Weighted clusters for a compass–Γ-type model on an eight-coordinated trigonal net, K = (1, 1), Γ = −0.3

Spins 1/2 with Pauli matrices σ = (X, Y, Z) sit on an infinite eight-coordinated trigonal net. Its 3D cell has three sites (A1 to A3), and A2(−1,1,−1) is A2 shifted by (−1,1,−1) cells. Each cell's twelve bonds form two symmetry classes:
class 1, K₁ = 1: x-bonds A1–A2(−1,1,−1), A1–A3(0,1,0), A2–A3(−1,0,1); y-bonds A1–A2(1,0,0), A1–A3(−1,0,0), A2–A3 (making separate nets)
class 2, K₂ = 1: z-bonds A1–A2, A1–A2(0,1,−1), A1–A3, A1–A3(−1,1,0), A2–A3(−1,0,0), A2–A3(0,0,1) (making a connected net)
H = Σ K σᵞᵢσᵞⱼ + Γ Σ (σᵅᵢσᵝⱼ + σᵝᵢσᵅⱼ) counts each bond once, with Γ = −0.3. Here γ is the bond's own axis, and α and β are the other two. Bound the ground-state energy per site, e.

Bounds are rounded outwards (lower ones down, upper ones up). Unless stated otherwise, gaps and percentages come from the printed numbers.

Let k₁, k₂ be the means of ⟨σᵞσᵞ⟩ over each class and g₁, g₂ those of ⟨σᵅσᵝ + σᵝσᵅ⟩ over each class. Then e = 2k₁ + 2k₂ − 0.6 g₁ − 0.6 g₂. A symmetry that permutes the bonds' axes permutes X, Y and Z with them, by a rotation that includes time reversal if the permutation is odd. One bond is diagonal in Bell states, with levels −1, −1, 1.6, 0.4. Term by term, e ≥ −4 × 1 = −4.0000.

Any state bounds e from above. These repeat a unit along the given cell vectors, perhaps with commuting or disjoint gates on top, so that interval arithmetic can evaluate them on the infinite lattice.
optimized unit | repeated by | e ≤
six unentangled spins | (1,0,1) (1,−1,0) (0,1,−1) | −2.0493
six spins with 24 commuting gates exp(−iθSᶻSᶻ), one a bond, in local axes | (1,0,1) (1,−1,0) (0,1,−1) | −2.1579
one 12-site cluster | (2,1,−1) (1,0,1) (1,−1,0) | −2.0959
one 12-site cluster joined by three 4-site gates | (2,1,−1) (1,0,1) (1,−1,0) | −2.1239

For Anderson's cluster bound, spread one cell's total couplings, 6 for k₁, 6 for k₂, −1.8 for g₁ and −1.8 for g₂, over the matching terms in a cluster, to make an operator W. Averaged over its symmetry copies, ⟨W⟩ = 3e in the ground state, so e ≥ λ/3 for its lowest eigenvalue λ. The weights can be tuned, and other terms added with weights that cancel over equivalent places, since neither changes that average. These are five of 38 clusters tried with tuned weights, each the best trade-off of bound and simplicity in its size range, except III, picked as a weaker contrast:
I, a triangle with two of its 16 neighbours: A1, A2, A3, A2(1,0,0), A3(−1,0,0)
II, a triangle with four of its 16 neighbours: A1, A2, A3, A2(1,0,0), A3(−1,0,0), A1(0,−1,0), A1(1,−1,1)
III, A1 with four of its eight neighbours and two further sites: A1, A2, A3, A2(0,1,−1), A3(−1,1,0), A1(1,0,0), A1(−1,0,0)
IV, a class-2 bond with six of its twelve neighbours: A1, A2, A3, A3(−1,0,0), A1(−1,0,0), A2(1,0,0), A1(1,−1,1), A2(−1,1,−1)
V, a triangle with eight of its 16 neighbours: A1, A2, A3, A2(1,0,0), A3(−1,0,0), A1(1,0,0), A1(−1,0,0), A1(0,−1,0), A1(1,−1,1), A3(0,1,0), A2(−1,1,−1)

The table has certified lower bounds on e, with the number of free weights in brackets. The gap is from a row's best bound to the best trial state's energy, relative to that energy's magnitude, 2.1579.
cluster | sites | bonds by class | equal weights | tuned weights | added pair terms | added four-site terms | gap | seconds
I | 5 | 3+4 | −2.6001 | −2.5956 (4) | −2.4725 (28) | −2.4636 (64) | 14% | 0.4
II | 7 | 5+6 | −2.4399 | −2.4070 (8) | −2.3308 (56) | not run | 8.0% | 2
III | 7 | 6+4 | −2.6631 | −2.6532 (2) | −2.4787 (17) | not run | 15% | 0.5
IV | 8 | 6+7 | −2.4306 | −2.3603 (10) | −2.2482 (76) | not run | 4.2% | 6
V | 11 | 9+10 | −2.4134 | −2.3048 (16) | not run | not run | 6.8% | 10
On IV, tuned weights close 26% of the gap from −2.4306 and added pair terms 41%. The 5 sites of I beat the 7 of III by 0.0151.

Number the sites of IV from 1 to 8. Each row's terms share its weight evenly.
for | terms | equal weight | mean in a ground state of that W | tuned weight
k₁ | 1–4, 2–3 | 2 | −0.321 | 1.8
k₁ | 1–6, 2–5 | 2 | −0.305 | 2
k₁ | 1–8, 2–7 | 2 | −0.390 | 2.2
k₂ | 1–2 | 6/7 | −0.653 | 2.9
k₂ | 1–3, 2–4 | 12/7 | −0.738 | 1.5
k₂ | 3–6, 4–5 | 12/7 | −0.878 | 0.5
k₂ | 5–8, 6–7 | 12/7 | −0.834 | 1.1
g₁ | 1–4, 2–3 | −0.6 | 0.310 | −0.5
g₁ | 1–6, 2–5 | −0.6 | 0.320 | −0.6
g₁ | 1–8, 2–7 | −0.6 | 0.171 | −0.7
g₂ | 1–2 | −9/35 | −0.019 | 0.1
g₂ | 1–3, 2–4 | −18/35 | 0.042 | −0.5
g₂ | 3–6, 4–5 | −18/35 | 0.009 | −0.4
g₂ | 5–8, 6–7 | −18/35 | −0.004 | −1
Equal weights let k₂ be −0.878 on 3–6 but −0.653 on the equivalent 1–2. Tuning gives these two terms the weights 0.25 and 2.9, and both means become −0.801 in a mixture of the tuned W's lowest states. With these rounded weights, interval Cholesky factorization proves W ≥ −7.0828, so e ≥ −2.3610. The table's −2.3603 comes from a separate certificate, with the weights tuned to seven decimals.

That optimum still tells apart operators that the lattice makes equivalent. Added terms equalize the sets (a), (b) and (c) in turn, each the best of up to four tried, using twelve of the 66 further free weights.
set | added terms | mean just before its turn | weight
(a) | Y₁Z₄, Y₂Z₃ | 0.040 | −0.08
(a) | Z₂Y₃, Z₁Y₄ | −0.096 | −0.25
(a) | Y₁Z₆, Y₂Z₅ | 0.082 | −0.07
(a) | Z₂Y₅, Z₁Y₆ | 0.018 | −0.1
(a) | X₁Z₈, X₂Z₇ | 0.120 | 1.07
(a) | Z₂X₇, Z₁X₈ | −0.218 | −0.57
(b) | X₁Z₂, Z₁X₂ | −0.028 | 0.38
(b) | X₁Z₃, X₂Z₄ | −0.050 | 0.48
(b) | Z₁X₃, Z₂X₄ | −0.177 | −0.35
(b) | X₃Z₆, X₄Z₅ | −0.154 | −0.03
(b) | Z₄X₅, Z₃X₆ | −0.171 | −0.27
(b) | Y₅Z₈, Y₆Z₇ | 0.021 | 0.1
(b) | Z₆Y₇, Z₅Y₈ | −0.210 | −0.31
(c) | Z₂Z₆, Z₁Z₅ | −0.725 | 0.74
(c) | Z₃Z₄ | −0.838 | −0.74
The 14 earlier weights are now 1.73, 1.91, 2.36, 2.65, 2.55, 0.31, 0.49, −0.67, −0.58, −0.55, −0.37, −0.67, −0.5, −0.26. With this rounding, W ≥ −6.8428, so e ≥ −2.2810, a gain of 0.08. With unrounded weights, the three steps bring 48.5%, 32.6% and 18.9% of the gain. The table's −2.2482 comes from a separate certificate, with all 76 free weights tuned to seven decimals.

The best lower bound is the table's entry for IV with added pair terms, whose certificate isn't printed. So −2.2482 ≤ e ≤ −2.1579, which is 0.1086 to 0.1989 below the unentangled state's −2.0493. Diagonalizing 15 sites with periods (2,0,1) (2,−1,0) (1,1,−1) gives an uncertified −1.5187, which the upper bound rules out for the infinite lattice.
uncertified mean | optimum of cluster IV | best trial state | difference × coefficient in e
k₁ | −0.2486 | −0.1072 | 0.2828
k₂ | −0.8426 | −0.9388 | −0.1924
g₁ | 0.1013 | 0.1194 | −0.0109
g₂ | 0.0084 | −0.0095 | 0.0107
The last column adds up to 0.0902, which differs from cluster IV's gap of 0.0903 owing to rounding.

Retuning cluster IV, without added terms, at other values of Γ gives these bounds, beside its uncertified means:
Γ | e ≥ | k₁ | k₂ | g₁ | g₂
−0.9 | −2.8897 | −0.28 | −0.63 | 0.50 | 0.10
−0.7 | −2.6747 | −0.28 | −0.71 | 0.44 | 0.05
−0.5 | −2.4980 | −0.29 | −0.76 | 0.37 | 0.03
−0.1 | −2.2716 | −0.30 | −0.82 | 0.14 | 0.004
0.1 | −2.2734 | −0.30 | −0.82 | −0.15 | −0.01
0.5 | −2.5645 | −0.24 | −0.75 | −0.48 | −0.10
Used as a trial state at another Γ, the original ground state has energy e + (2g₁ + 2g₂)(Γ + 0.3), which can't be below that row's bound. Since e ≤ −2.1579, Γ = 0.1 gives 2g₁ + 2g₂ ≥ (−2.2734 + 2.1579)/0.4 ≥ −0.289 and Γ = −0.9 gives 2g₁ + 2g₂ ≤ (−2.8897 + 2.1579)/(−0.6) ≤ 1.220.